Covering a molecule with small reduced density matrices: 6 electrons in 8 orbitals of the cation [C+]1=CO1

The cation C₂HO⁺ (SMILES [C+]1=CO1, with its heavy atoms numbered from the left). Bond lengths in Å: C2–O 1.26; C2–H 1.09. We keep 6 electrons in 8 localized RHF/6-31G orbitals, and freeze the other 14. Filled in the mean field: 1 = σ(C2–H), 2 = π(C2–O), 3 = sp(C1). Empty: 4 = π*(C2–O), 5 = p(C1), 6 = σ*(C2–H), 7 = outer sp(C1), 8 = outer p(O). Outer orbitals lie beyond the valence shells.

H = Σ h_pq E_pq + ½ Σ (pq|rs)(E_pq E_rs − δ_qr E_ps), where E_pq = a_p†a_q + b_p†b_q, and a and b annihilate up and down electrons. Our bounds are for this finite model, defined by these rounded integrals, with h_pq = h_qp, (pq|rs) = (qp|rs) = (rs|pq) and all others zero. Repulsion integrals under 12 were replaced by their mean field. All energies are in millihartree.
h11 = −2936, h22 = −2895, h33 = −2592, h44 = −2546, h55 = −2451, h66 = −1905, h77 = −1363, h88 = −1236, h13 = 5, h16 = −224, h24 = −37, h25 = −9, h28 = 208, h37 = 259, h45 = −7, h48 = −13, h58 = 8, h67 = −2
(11|11) = 712, (11|22) = 325, (11|33) = 223, (11|44) = 497, (11|55) = 257, (11|66) = 650, (11|77) = 202, (11|88) = 269, (22|22) = 590, (22|33) = 324, (22|44) = 466, (22|55) = 409, (22|66) = 300, (22|77) = 281, (22|88) = 537, (33|33) = 667, (33|44) = 281, (33|55) = 556, (33|66) = 208, (33|77) = 538, (33|88) = 283, (44|44) = 568, (44|55) = 341, (44|66) = 444, (44|77) = 249, (44|88) = 393, (55|55) = 585, (55|66) = 239, (55|77) = 454, (55|88) = 355, (66|66) = 676, (66|77) = 190, (66|88) = 251, (77|77) = 473, (77|88) = 253, (88|88) = 541
(14|14) = 54, (16|16) = 153, (24|24) = 116, (25|25) = 73, (28|28) = 92, (35|35) = 94, (37|37) = 105, (45|45) = 20, (46|46) = 25, (48|48) = 45, (57|57) = 24, (58|58) = 30
(11|16) = 37, (11|24) = 98, (11|25) = −25, (11|28) = −27, (11|37) = −15, (11|45) = −27, (11|48) = −26, (22|16) = 61, (22|24) = −102, (22|25) = −87, (22|28) = −103, (22|37) = −37, (22|45) = 47, (22|48) = 80, (22|58) = 65, (33|16) = 33, (33|24) = −18, (33|25) = 87, (33|28) = −25, (33|37) = −155, (33|45) = −21, (33|48) = 12, (33|58) = −30, (44|16) = 111, (44|24) = 51, (44|25) = −51, (44|28) = −65, (44|37) = −25, (44|58) = 34, (55|16) = 42, (55|24) = −36, (55|25) = 66, (55|28) = −46, (55|37) = −120, (55|48) = 29, (66|16) = −38, (66|24) = 82, (66|25) = −22, (66|28) = −25, (66|37) = −13, (66|45) = −22, (66|48) = −21, (77|16) = 26, (77|24) = −14, (77|25) = 65, (77|28) = −17, (77|37) = −100, (77|45) = −15, (77|58) = −23, (88|16) = 40, (88|24) = −117, (88|25) = −90, (88|28) = −82, (88|37) = −25, (88|45) = 52, (88|48) = 77, (88|58) = 62
(12|14) = 21, (12|46) = 13, (14|26) = 13, (14|46) = 33, (16|24) = 30, (23|35) = 28, (24|25) = 41, (24|28) = 48, (24|45) = −41, (24|48) = −55, (24|58) = −32, (25|28) = 39, (25|37) = −29, (25|45) = −28, (25|48) = −31, (25|58) = −36, (28|45) = −24, (28|48) = −53, (28|58) = −40, (35|57) = −15, (37|58) = 14, (45|48) = 24, (45|58) = 18, (48|58) = 28

We want to raise a lower bound on the energy E of the lowest singlet by treating small clusters of orbitals exactly. Which clusters should they be, and how much does it matter that they agree where they overlap? The variational 2-RDM (two-electron reduced density matrix) lower bound, or bootstrap, is a semidefinite program. Its unknowns are the one- and two-body moments (expectation values), and it minimizes ⟨H⟩ under conditions that the true state meets. The moments that it finds, the minimizer, need not be those of any state. They can be taken real, and averaged over spin rotations and the changes of orbitals' signs that leave H unchanged. We start with the sum rules ⟨N⟩ = 6, ⟨E_pq N⟩ = 6⟨E_pq⟩ and ⟨S²⟩ = 0, and with ⟨O†O⟩ ≥ 0 for every O that removes two electrons (the P condition), adds two (Q) or moves one (G). At each step we try several further conditions, and keep the cheapest that gains at least three quarters as much as the best.

For orbital 1, say, α1 = a1†a1, β1 = b1†b1, α1′ = 1 − α1, n1 = E11, m1 = 2 − n1, S1 is its spin, and z1, s1 and d1 project on zero, single and double occupation. A configuration lists the number of electrons in each orbital. The upper bound comes from a truncated configuration-interaction (CI) trial state, here multireference CISD (up to two electrons moved from 22200000 or 22002000), at −11457.160. Its main configurations, with their weights rounded down, are 22200000 93.3%, 22002000 2.7%, 20220000 1.3%, 02200200 0.58%, 20211000 0.57%, 20202000 0.31%. We build several such states with the help of full CI, which is affordable here, and pick one with a small error. Full CI also guides the search, by showing how much is left to gain. Numbers are computed in floating point unless they are called proved. Proved bounds are rounded outwards. Unproved energies and gains can be off by 1 in their last digit, as we round them so that they add up. Working uses the printed numbers, an expectation value given without working uses the unrounded moments, and a 0 may be a small number rounded.

Step 1. P, Q and G give −11465.086, which leaves a gap of 7.926. We show a few of the moments, rounded, in units of 10⁻⁴. We mostly pick ones that differ a lot from the trial state's, or that a test below depends on.
moment | meaning | trial state | minimizer
d6 | σ*(C2–H) doubly occupied | 61 | 79
m1n4 | holes in σ(C2–H) times electrons in π*(C2–O) | 78 | 266
m1n6 | holes in σ(C2–H) times electrons in σ*(C2–H) | 256 | 342
m2m3 | holes in π(C2–O) times holes in sp(C1) | 36 | 368
m3n6 | holes in sp(C1) times electrons in σ*(C2–H) | 8 | 320
S4·S6 | spin correlation of π*(C2–O) and σ*(C2–H) | −9 | −23
E52² | a pair from π(C2–O) to p(C1) | −1091 | −1574
Against the trial state, the minimizer changes the terms of H that move no electrons by +12.88. Among the others, it saves most on moving a pair from π(C2–O) to p(C1) (−3.52), then a pair from π(C2–O) to π*(C2–O) (−3.34), then a pair from σ(C2–H) to σ*(C2–H) (−2.68).
With K = n4 + n5 + n6 + n7 + n8 electrons excited, ⟨K(K − 1)⟩/⟨K⟩ would be 1 for double excitations alone. It is 1.04 in the trial state and 1.91 in the minimizer, whose excitations come in larger bunches.

Erdahl's T1 condition is ⟨O†O + OO†⟩ ≥ 0 for any sum O of products of three annihilators. The three-body terms cancel. T2 is like T1, but for products of a creator followed by two annihilators. The negative eigenvalues of the whole T1 matrix, over spin orbitals, add up to −2109 in those units, with most weight on products of the orbitals 235 (12%), 245 (11%), 146 (11%) and 136 (8%). Those of T2 add up to −8369, led by 5†36 (5%), 3†24 (4%), 4†35 (4%) and 5†35 (3%).

To find the numbered tests, we scan thousands of simple inequalities at the minimizer, and pick a few that it breaks, favouring short ones with a large estimated gain.

(1) An odd number of electrons in σ(C2–H), π*(C2–O) and σ*(C2–H) leaves a net spin. With Y = m1 − n4 − n6 + 1 and T = S1 − S4 − S6, Y + 2Tz is odd, so its square is at least 1, and averaging over rotations gives 3Y² + 4T² ≥ 3.
⟨Y²⟩ = ⟨1 + 3 m1 − n4 − n6 + 2 z1 + 2 d4 + 2 d6 − 2 m1n4 − 2 m1n6 + 2 n4n6⟩ = 10000 + 3(224) − 557 − 177 + 2(109) + 2(210) + 2(79) − 2(266) − 2(342) + 2(83) = 9684
⟨T²⟩ = ⟨¾ s1 + ¾ s4 + ¾ s6 − 2 S1·S4 − 2 S1·S6 + 2 S4·S6⟩ = ¾(6) + ¾(136) + ¾(18) − 2(11) − 2(−6) + 2(−23) = 64
⟨3Y² + 4T² − 3⟩ = 3(9684) + 4(64) − 30000 = −692, which is impossible. The trial state gives 28.1.

(2) The spin of π*(C2–O) can couple to σ*(C2–H) only while that holds one electron, and S4·S6 is −¾ in a singlet and ¼ in a triplet. So S4·S6 ≥ −¾ s6.
⟨¾ s6 + S4·S6⟩ = ¾(18) + (−23) = −9.5, which is impossible. The trial state gives 1.7.

We can ask that a few orbitals have a positive reduced density matrix, with only the electron numbers and spins that the other orbitals can complete. Its higher moments are new unknowns, shared with any other condition on those orbitals.
A condition's cost is its number of Lagrange multipliers: one for an equation or inequality, and r(r + 1)/2 for each spin block with r rows, which makes 6304 for P, Q and G. Its least eigenvalue is that of its matrix at the current minimizer, in the moments' units, with a row for each distinct product of operators. Its gain is the rise in the bound when we add it and solve again. A density matrix has a row for each allowed state. Higher moments are chosen to make the least eigenvalue as large as possible, even where kept conditions share them.
We rank the small sets of orbitals by an estimate of their gain, and try the leading ones and a few others. Once we have kept two sets of four orbitals, we rank only sets of three, and try a set of four only if a test points to it or it was a runner-up in the last step.
condition | cost | least eigenvalue | gain
density matrix of {4,6} | 15 | −1.5 | 0.029
density matrix of {1,4,6} | 105 | −2.1 | 1.610
density matrix of {2,3,5} | 105 | −4.7 | 1.526
density matrix of {2,4,5} | 105 | −6.0 | 0.892
density matrix of {4,5,6} | 105 | −0.98 | 0.091
density matrix of {1,2,4,6} | 902 | −1.3 | 2.992
density matrix of {2,3,5,7} | 902 | −1.9 | 3.086
We keep the density matrix of {2,3,5,7}, and the gap falls to 4.840.

T2′ extends T2 by letting each of its two squares add its own single annihilators, on any of the same orbitals, to O. Braces limit O to some orbitals. Doublet or quartet limits O to that spin. An independent density matrix keeps its higher moments to itself, which matters only if it has two or more orbitals in common with another. Three-positivity is ⟨O†O⟩ ≥ 0 for every O with terms of degree one and three, with the three-body moments as new unknowns.
How much of that density matrix was needed? Each of these follows from it, and is tried in its place.
condition | cost | least eigenvalue | gain | part of its gain
T1 on {2,3,5,7} | 220 | −56 | 1.710 | 55%
quartet T2 on {2,3,5,7} | 300 | −22 | 0.401 | 13%
density matrices of {2,3,5}, {2,3,7}, {2,5,7} and {3,5,7} | 420 | −4.7 | 2.429 | 79%
independent density matrices of {2,3,5}, {2,3,7}, {2,5,7} and {3,5,7} | 420 | – | 1.896 | 61%
T2′ on {2,3,5,7} | 2928 | −97 | 1.785 | 58%
T1 on {2,3,5,7} plus T2′ on {2,3,5,7} | 3148 | – | 2.390 | 77%
three-positivity on {2,3,5,7} | 5732 | −97 | 2.930 | 95%

Step 2.
moment | meaning | trial state | minimizer
z1 | σ(C2–H) empty | 77 | 101
m1m3 | holes in σ(C2–H) times holes in sp(C1) | 10 | 306
m1n6 | holes in σ(C2–H) times electrons in σ*(C2–H) | 256 | 338
m3n6 | holes in sp(C1) times electrons in σ*(C2–H) | 8 | 300
E61² | a pair from σ(C2–H) to σ*(C2–H) | −1527 | −1692
⟨K(K − 1)⟩/⟨K⟩ is 1.63, against 1.04 in the trial state.

(3) The spin of π*(C2–O) can couple to σ(C2–H) only while that holds one electron. So S1·S4 ≤ ¼ s1.
⟨¼ s1 − S1·S4⟩ = ¼(9) − 7 = −4.75, which is impossible. The trial state gives 1.1.

(4) This tests the amplitude for moving a pair from σ(C2–H) to π*(C2–O) with the T1 operators u = a1b1a6 and v = a4b4a6, writing (u,v) for ⟨u†v + vu†⟩.
(u,u) = ⟨α1β1α6 + α1′β1′α6′⟩ = ⟨½ n6 + z1 − ½ m1n6⟩ = ½(172) + 101 − ½(338) = 18
(v,v) = ⟨α4β4α6 + α4′β4′α6′⟩ = ⟨1 − n4 − ½ n6 + d4 + ½ n4n6⟩ = 10000 − 478 − ½(172) + 190 + ½(117) = 9684.5
(u,v) = ⟨a4†b4†b1a1⟩ = ⟨½ E41²⟩ = ½(−1034) = −517
For O = 19u + v, (O,O) = 361(18) + 9684.5 + 38(−517) = −3463.5, which is impossible. The trial state gives 569.

condition | cost | least eigenvalue | gain if independent | gain
density matrix of {1,4} | 15 | −2.5 | – | 0.035
density matrix of {1,2,4} | 105 | −1.5 | – | 0.359
density matrix of {1,2,7} | 105 | 0.03 | 0.000 | 0.000
density matrix of {1,4,6} | 105 | −1.5 | – | 0.959
density matrix of {2,4,5} | 105 | −1.7 | 0.213 | 0.239
density matrix of {1,2,4,5} | 902 | −0.82 | 0.951 | 1.089
density matrix of {1,2,4,6} | 902 | −1.1 | – | 2.152
We keep the density matrix of {1,2,4,6}, and the gap falls to 2.688.

Step 3.
moment | meaning | trial state | minimizer
m1m3 | holes in σ(C2–H) times holes in sp(C1) | 10 | 314
m2n4 | holes in π(C2–O) times electrons in π*(C2–O) | 718 | 828
m2n5 | holes in π(C2–O) times electrons in p(C1) | 291 | 331
m3n6 | holes in sp(C1) times electrons in σ*(C2–H) | 8 | 288
E42² | a pair from π(C2–O) to π*(C2–O) | −2288 | −2421
⟨K(K − 1)⟩/⟨K⟩ is 1.54, against 1.04 in the trial state.

The negative eigenvalues of T1 add up to −645, led by 336 (19%), 245 (9%), 124 (8%) and 155 (6%). Those of T2 add up to −3884, led by 5†36 (11%), 3†15 (7%), 1†33 (3%) and 5†35 (3%).

(5) An odd number of electrons in π(C2–O), π*(C2–O), p(C1) and outer p(O) leaves a net spin. With Y = m2 − n4 − n5 − n8 + 1 and T = S2 + S4 + S5 + S8, Y + 2Tz is odd, so 3Y² + 4T² ≥ 3.
⟨Y²⟩ = ⟨1 + 3 m2 − n4 − n5 − n8 + 2 z2 + 2 d4 + 2 d5 + 2 d8 − 2 m2n4 − 2 m2n5 − 2 m2n8 + 2 n4n5 + 2 n4n8 + 2 n5n8⟩ = 9909
⟨T²⟩ = ⟨¾ s2 + ¾ s4 + ¾ s5 + ¾ s8 + 2 S2·S4 + 2 S2·S5 + 2 S2·S8 + 2 S4·S5 + 2 S4·S8 + 2 S5·S8⟩ = 18
⟨3Y² + 4T² − 3⟩ = 3(9909) + 4(18) − 30000 = −201, which is impossible. The trial state gives 61.

condition | cost | least eigenvalue | gain if independent | gain
density matrix of {1,5,6} | 105 | −2.6 | 0.094 | 0.094
density matrix of {2,4,5} | 105 | −1.1 | 0.126 | 0.341
density matrix of {3,5,6} | 105 | −4.6 | 0.031 | 0.032
density matrix of {4,5,7} | 105 | −0.98 | 0.028 | 0.032
density matrix of {1,2,4,5} | 902 | −0.39 | 0.416 | 0.570
density matrix of {2,4,5,8} | 902 | −0.37 | 0.555 | 0.852
The last addition has raised the gain of the density matrix of {2,4,5} from 0.239 to 0.341. We keep the density matrix of {2,4,5,8}, and the gap falls to 1.836.

Step 4.
moment | meaning | trial state | minimizer
m1m3 | holes in σ(C2–H) times holes in sp(C1) | 10 | 357
m1n5 | holes in σ(C2–H) times electrons in p(C1) | 10 | 269
m3n6 | holes in sp(C1) times electrons in σ*(C2–H) | 8 | 279
E42² | a pair from π(C2–O) to π*(C2–O) | −2288 | −2380
E61² | a pair from σ(C2–H) to σ*(C2–H) | −1527 | −1623
Against the trial state, the minimizer changes the terms of H that move no electrons by +5.18. Among the others, it saves most on moving a pair from σ(C2–H) to σ*(C2–H) (−1.48), then a pair from π(C2–O) to π*(C2–O) (−1.06), then a pair from sp(C1) to outer sp(C1) (−0.64).
⟨K(K − 1)⟩/⟨K⟩ is 1.56, against 1.04 in the trial state.

(6) This tests the amplitude for moving a pair from sp(C1) to p(C1) with the T2 operators u = b3†a1b5 and v = a5†a1a3.
(u,u) = ⟨α1β3′β5 + α1′β3β5′⟩ = ⟨½ m1 − ¼ m1m3 − ¼ m1n5 + ¼ m3n5 + ⅓ S1·S3 − ⅓ S1·S5 − ⅓ S3·S5⟩ = ½(190) − ¼(357) − ¼(269) + ¼(1162) + ⅓(−3) − ⅓(2) − ⅓(2) ≈ 227
(v,v) = ⟨α1α3α5′ + α1′α3′α5⟩ = ⟨1 − ½ m1 − ½ m3 − ½ n5 + ¼ m1m3 + ¼ m1n5 + ¼ m3n5 + ⅓ S1·S3 − ⅓ S1·S5 − ⅓ S3·S5⟩ = 10000 − ½(190) − ½(645) − ½(724) + ¼(357) + ¼(269) + ¼(1162) + ⅓(−3) − ⅓(2) − ⅓(2) ≈ 9665
(u,v) = ⟨a5†b5†b3a3⟩ = ⟨½ E53²⟩ = ½(−3290) = −1645
For O = 6u + v, (O,O) = 36(227) + 9665 + 12(−1645) = −1903, which is impossible. The trial state gives 2964.

condition | cost | least eigenvalue | gain if independent | gain
density matrix of {1,3,5} | 105 | −5.3 | 0.050 | 0.058
density matrix of {1,5,6} | 105 | −2.8 | 0.064 | 0.065
density matrix of {3,5,6} | 105 | −4.6 | 0.024 | 0.024
density matrix of {4,6,8} | 105 | −0.05 | 0.000 | 0.001
density matrix of {1,2,4,5} | 902 | −0.16 | 0.092 | 0.242
We keep the density matrix of {1,2,4,5}, and the gap falls to 1.594.

In one more step we solve with 5 conditions, but the one that we would keep narrows the gap by only 4%. We stop without it.

These four additions cost 3608. Leaving out each addition in turn would lose 1.213, 1.530, 0.524 and 0.242. For comparison, P, Q and G would leave 2.171 with all of T1 at a cost of 15792, or 1.234 with all of T2′ at a cost of 164856.

For the conditions that we kept, the Lagrange multipliers write H as a constant plus terms with nonnegative expectation values (a sum-of-squares certificate, too long to print). Rounding them and the trial state, checking in exact arithmetic and rounding the result outwards proves −11458.755 ≤ E ≤ −11457.160.
Evaluating the certificate in the trial state shows where the remaining gap is, rounded so as to add up: 0.064 in P, 0.015 in Q, 0.524 in G, 0.185 in the density matrix of {2,3,5,7}, 0.328 in the density matrix of {1,2,4,6}, 0.285 in the density matrix of {2,4,5,8} and 0.193 in the density matrix of {1,2,4,5}. Full CI gives −11458.331, so 1.171 of the gap is the trial state's own error.